Cutting a C₂₄H₁₆ cation with five hexagons into fragments: lower bounds in the Hubbard model

The neutral parent is C₂₄H₁₆, with the SMILES C=Cc1cc2cccc3ccc4cc(-c5ccccc5)cc1c4c32. Its 24 carbons, numbered in that order, have one π orbital each, and the 28 bonds are 1–2–…–20, 21–22–23–24, 3–22, 5–24, 9–24, 12–23, 14–21 and 15–20. The Hamiltonian is H = −t Σ hᵢⱼ + U Σ nᵢ↑nᵢ↓, where hᵢⱼ = Σσ (c†ᵢσ cⱼσ + h.c.) hops along a bond. Here t = 1 and U = 4, so energies are in units of t.

We bound E₀, the lowest energy of this finite lattice model with 23 π electrons, using interacting pieces of at most six atoms.

Bounds are rounded outwards (lower ones down, upper ones up), unless marked “about”. Gaps and percentages come from the printed numbers.

From above, the best determinant found gives −13.749 and a matrix-product state of bond dimension 300 gives E₀ ≤ −16.933, with a hopping energy of −27.0. For a lower bound, put xᵢ = nᵢ − 1 and qᵢ = xᵢ²/2. Since Σxᵢ = −1, the on-site terms equal 4Σqᵢ − 2, and any multiple μ(Σxᵢ + 1) can be subtracted. If H is cut into pieces, E₀ is at least the sum of their lowest eigenvalues, each taken over all electron numbers N and spins S (Anderson's bound).

Start with the bonds. Each term is shared equally among those of the 28 pieces that contain it. Here μ = −2.4, which leaves a constant of 0.4. Like pieces share a row.

piece | how many | N, S | energy ≥
−h₁₂ + 4q₁ + 2q₂ + 2.4x₁ + 1.2x₂ | 1 | 1, 1/2 | −1.3050
−h₂₃ + 2q₂ + (4/3)q₃ + 1.2x₂ + 0.8x₃ | 13 | 2, 0 | −1.3498
−h₃,₂₂ + (4/3)(q₃ + q₂₂) + 0.8(x₃ + x₂₂) | 7 | 2, 0 | −1.4416
−h₆₇ + 2(q₆ + q₇) + 1.2(x₆ + x₇) | 7 | 2, 0 | −1.2361

So E₀ ≥ 0.4 − 1.3050 − 13×1.3498 − 7×1.4416 − 7×1.2361 = −37.1963. The pieces' ground states disagree: ⟨q₂⟩ is 0.158 in {2, 3} but 0.225 in {1, 2} (the symmetry-averaged trial state has 0.108). Moving a little of a term to the piece where it contributes the higher energy raises the sum.

The next table tunes the shares, then adds a free-electron piece that spans the whole graph (its minimum is −Σ|one-electron levels|), and then lets overlapping pieces trade terms Sᵢ·Sⱼ, xᵢxⱼ and longer hops that cancel in the sum. Each entry has its own tuned μ. A piece that lies inside a larger one is dropped. A linking piece is a bond that those rings miss, with its neighbours if that makes at most six.

pieces | how many | atoms in each | equal | tuned | free piece | trades | gap/hopping energy | seconds
bonds | 28 | 2 | −37.20 | −36.86 | −28.04 | −28.04 | 41% | 6.2
stars (an atom and its neighbours) | 23 | 3–4 | −22.95 | −20.80 | −20.80 | −20.63 | 14% | 11
connected triples | 41 | 3 | −25.54 | −23.93 | −23.16 | −22.85 | 22% | 19
hexagons with linking pieces | 7 | 5–6 | −20.98 | −20.31 | −20.18 | −19.89 | 11% | 35
connected sets of four | 70 | 4 | −25.22 | −20.38 | −20.38 | −19.88 | 11% | 290
bonds with all their neighbours | 27 | 4–6 | −22.57 | −19.76 | −19.76 | −19.15 | 8.2% | 150

For the bonds with all their neighbours, the three steps remove 50%, 0% and 11% of the equal shares' gap. Without the free piece, the tuned bonds do worse than simply dropping U, which gives about −32.94.

Here is a whole certificate on the hexagons with linking pieces, with the shares from the column “tuned” rounded. Here μ = −1.1, which leaves a constant of −0.9. A piece's slack is its mean in the trial state less its bound.

piece | copies | N, S | energy ≥ | slack
−(h₁₂ + h₂₃) − 0.5h₃₄ − 0.6h₃,₂₂ + 4(q₁ + q₂) + 3.1q₃ + 0.4q₄ + 0.6q₂₂ + 1.1(x₁ + x₂) + 0.5x₃ + 0.1(x₄ + x₂₂) | 1 | 5, 1/2 | −2.074 | 0.257
−0.5h₃₄ − 0.4(h₃,₂₂ + h₂₂,₂₃) − h₄₅ − 0.7h₅,₂₄ − 0.6h₂₃,₂₄ + 0.9q₃ + 3.6q₄ + 2.2q₅ + 1.1q₂₂ + 1.6q₂₃ + 1.8q₂₄ + 0.6(x₃ + x₅) + x₄ + 0.4x₂₂ + 0.3(x₂₃ + x₂₄) | 1 | 6, 0 | −2.707 | 0.747
−(h₅₆ + h₆₇ + h₇₈ + h₈₉) − 0.3h₅,₂₄ − 0.4h₉,₂₄ + 1.8q₅ + 4(q₆ + q₇ + q₈) + 1.9q₉ + 0.8q₂₄ + 0.5(x₅ + x₉) + 1.1(x₆ + x₇ + x₈) + 0.3x₂₄ | 1 | 6, 0 | −3.278 | 0.565
−(h₉,₁₀ + h₁₀,₁₁ + h₁₁,₁₂) − 0.6h₉,₂₄ − 0.5h₁₂,₂₃ − 0.4h₂₃,₂₄ + 2.1q₉ + 4(q₁₀ + q₁₁) + 1.8q₁₂ + 1.1q₂₃ + 1.4q₂₄ + 0.6(x₉ + x₁₂) + 1.1(x₁₀ + x₁₁) + 0.5(x₂₃ + x₂₄) | 1 | 6, 0 | −3.269 | 0.664
−(h₁₂,₁₃ + h₂₁,₂₂) − 0.5h₁₂,₂₃ − 0.6(h₁₃,₁₄ + h₁₄,₂₁ + h₂₂,₂₃) + 2.2q₁₂ + 3.6(q₁₃ + q₂₁) + 1.1q₁₄ + 2.3q₂₂ + 1.3q₂₃ + 0.5x₁₂ + x₁₃ + x₂₁ + 0.6(x₁₄ + x₂₂) + 0.3x₂₃ | 1 | 5, 1/2 | −3.162 | 0.715
−0.4(h₁₃,₁₄ + h₁₄,₂₁ + h₁₅,₁₆ + h₁₅,₂₀) − h₁₄,₁₅ + 0.4(q₁₃ + q₁₆ + q₂₀ + q₂₁) + 2.9q₁₄ + 2.7q₁₅ + 0.1(x₁₃ + x₁₆ + x₂₀ + x₂₁) + 0.5(x₁₄ + x₁₅) | 1 | 6, 0 | −1.710 | 0.364
−0.6(h₁₅,₁₆ + h₁₅,₂₀) − (h₁₆,₁₇ + h₁₇,₁₈ + h₁₈,₁₉ + h₁₉,₂₀) + 1.3q₁₅ + 3.6(q₁₆ + q₂₀) + 4(q₁₇ + q₁₈ + q₁₉) + 0.6x₁₅ + x₁₆ + x₂₀ + 1.1(x₁₇ + x₁₈ + x₁₉) | 1 | 6, 0 | −3.249 | 0.103

So E₀ ≥ −0.9 − 2.074 − 2.707 − 3.278 − 3.269 − 3.162 − 1.710 − 3.249 = −20.349. The slacks add up to 3.415, which is this certificate's gap up to rounding, and 22% of that lies in the piece on {3, 4, 5, 22, 23, 24}. The best entry in the table of all the cuts gives −19.15 ≤ E₀ ≤ −16.933.